Barta bounds for the even (1,0) level of charges 1 and 1 in a plane at R = 4

An electron in ℝ² has H = −½Δ − 1/r_A − 1/r_B in atomic units, with A and B fixed 4 apart. With ξ = (r_A+r_B)/4 and η = (r_B−r_A)/4, the even (1,0) state is f(ξ)g(η), where f has one node and g has no node. We enclose its energy E without any integral.

Bounds are rounded outwards (lower ones down, upper ones up). Gaps come from the printed bounds.

For E = −(1/8)p², 2r_Ar_B(H−E) acts on fg as the sum of
X = −(ξ²−1)∂² − ξ∂ + p²(ξ²−1) − 8ξ and Y = −(1−η²)∂² + η∂ + p²(1−η²).
X's second eigenvalue α and Y's lowest β grow with p and cancel at this level, so α + β ≥ 0 at some p proves E ≥ −(1/8)p². Barta's inequality, applied between the nodes, keeps them within the ranges of Xf/f and Yg/g for trial functions with the right numbers of nodes. These ratios have poles unless Xf and Yg vanish at the nodes.

From below, take p = 1.79, t = (ξ−1)/(ξ+1) in [0,1), and f = (ξ+1)^(1.735) e^(−1.79ξ)h(t). Then Xf/f has the term (3.58×2.235 − 8)ξ ≥ 0.0013, and the rest is −7.0788 − 2.1427t − [t(1−t)²h″ + (0.5 − 5.69t − 1.97t²)h′]/h. Put h = (t−0.0858)exp(∫v dt) with v ≈ 0.0189, which makes Xf vanish at 0.0858. That makes the rest
−1.2607 + 0.0064t + 0.0001t² − 0.0004t³,
which runs from −1.2607 at t = 0 to −1.2545 at 1. Adding the ξ term's 0.0013, α ≥ −1.260.
Put g = exp(∫v dη) with v = 1.697η − 0.431η³. Then Yg/g = 3.2041 − 3.2041η² − (1−η²)(1.697 + 1.5868η² − 1.4628η⁴ + 0.1858η⁶) + η(1.697η − 0.431η³)
= 1.5071 − 1.3969η² + 2.6186η⁴ − 1.6486η⁶ + 0.1858η⁸,
whose turning and end values are 1.5071 at η = 0, 1.2659 at ±0.66, 1.2975 at ±0.90 and 1.2660 at ±1. So β ≥ 1.265, α + β ≥ 0.005, and E ≥ −(1/8)(1.79)² ≥ −0.4006. Here and below, coefficients are shown rounded, but each step and value uses the exact ones.

From above, take p = 1.775, and f = (ξ+1)^(1.75) e^(−1.775ξ)h(t). Then Xf/f has the term (3.55×2.25 − 8)ξ ≤ −0.0125, and the rest is −7.0875 − 2.1875t − [t(1−t)²h″ + (0.5 − 5.6t − 2t²)h′]/h. Put h = (t−0.087)exp(∫v dt) with v ≈ 0.0161, which makes Xf vanish at 0.087. That makes the rest
−1.3484 − 0.0358t + 0.0005t² − 0.0003t³,
which runs from −1.3484 at t = 0 to −1.3840 at 1. Adding the ξ term's −0.0125, α ≤ −1.360.
Put g = exp(∫v dη) with v = 1.82η − 0.53η³. Then Yg/g = 3.1506 − 3.1506η² − (1−η²)(1.82 + 1.7224η² − 1.9292η⁴ + 0.2809η⁶) + η(1.82η − 0.53η³)
= 1.3306 − 1.2330η² + 3.1216η⁴ − 2.2101η⁶ + 0.2809η⁸,
whose turning and end values are 1.3306 at η = 0, 1.1833 at ±0.52, 1.3274 at ±0.92 and 1.2900 at ±1. So β ≤ 1.331, α + β ≤ −0.029, and E ≤ −(1/8)(1.775)² ≤ −0.3938.

At p = 1.79, α's floor −1.260 becomes −4.65 with the node 0.0858 at 0.0758 and −2.06 with the node 0.0858 at 0.0958. At p = 1.79, β's floor 1.265 becomes −0.44 without the coefficient 1.697 and 0.87 without the coefficient −0.431. Without (ξ+1)^(1.735), Xf/f would fall like −6.21ξ and give no bound.

Tuning p, the nodes and the polynomials in the two exponents, of the listed degrees in t and η, gives these bounds on E. It starts from a fit to the finite-difference results below. The slack is how far the floors lie under α and β at the true p.
degrees | lower | upper | gap/(−E) | slack under α, β | time
1, 0 | −0.477 | −0.329 | 37% | 2×10⁻⁵, 1 | 60 ms
1, 2 | −0.407 | −0.384 | 5.8% | 2×10⁻⁵, 0.2 | 70 ms
2, 4 | −0.4001 | −0.3961 | 1.0% | 7×10⁻⁶, 0.03 | 80 ms
2, 6 | −0.39871 | −0.39801 | 0.18% | 7×10⁻⁶, 0.007 | 60 ms
3, 8 | −0.39844 | −0.39832 | 0.030% | <10⁻⁶, 0.001 | 70 ms
4, 12 | −0.3983799 | −0.3983769 | 0.00075% | <10⁻⁶, 3×10⁻⁵ | 80 ms
5, 16 | −0.398378425 | −0.398378361 | 1.6×10⁻⁵% | <10⁻⁶, <10⁻⁶ | 0.1 s

Finite differences, uncertified, give E ≈ −0.398378 and α = −β ≈ −1.295, with f vanishing at t ≈ 0.086. At degree 4, the best Yg/g touches its floor at ±0.66 (weight 0.54) and ±1.00 (weight 0.46), the weights being the Lagrange multipliers of the search for the highest floor. As a distribution these have ⟨η²⟩ = 0.70, against the true 0.68.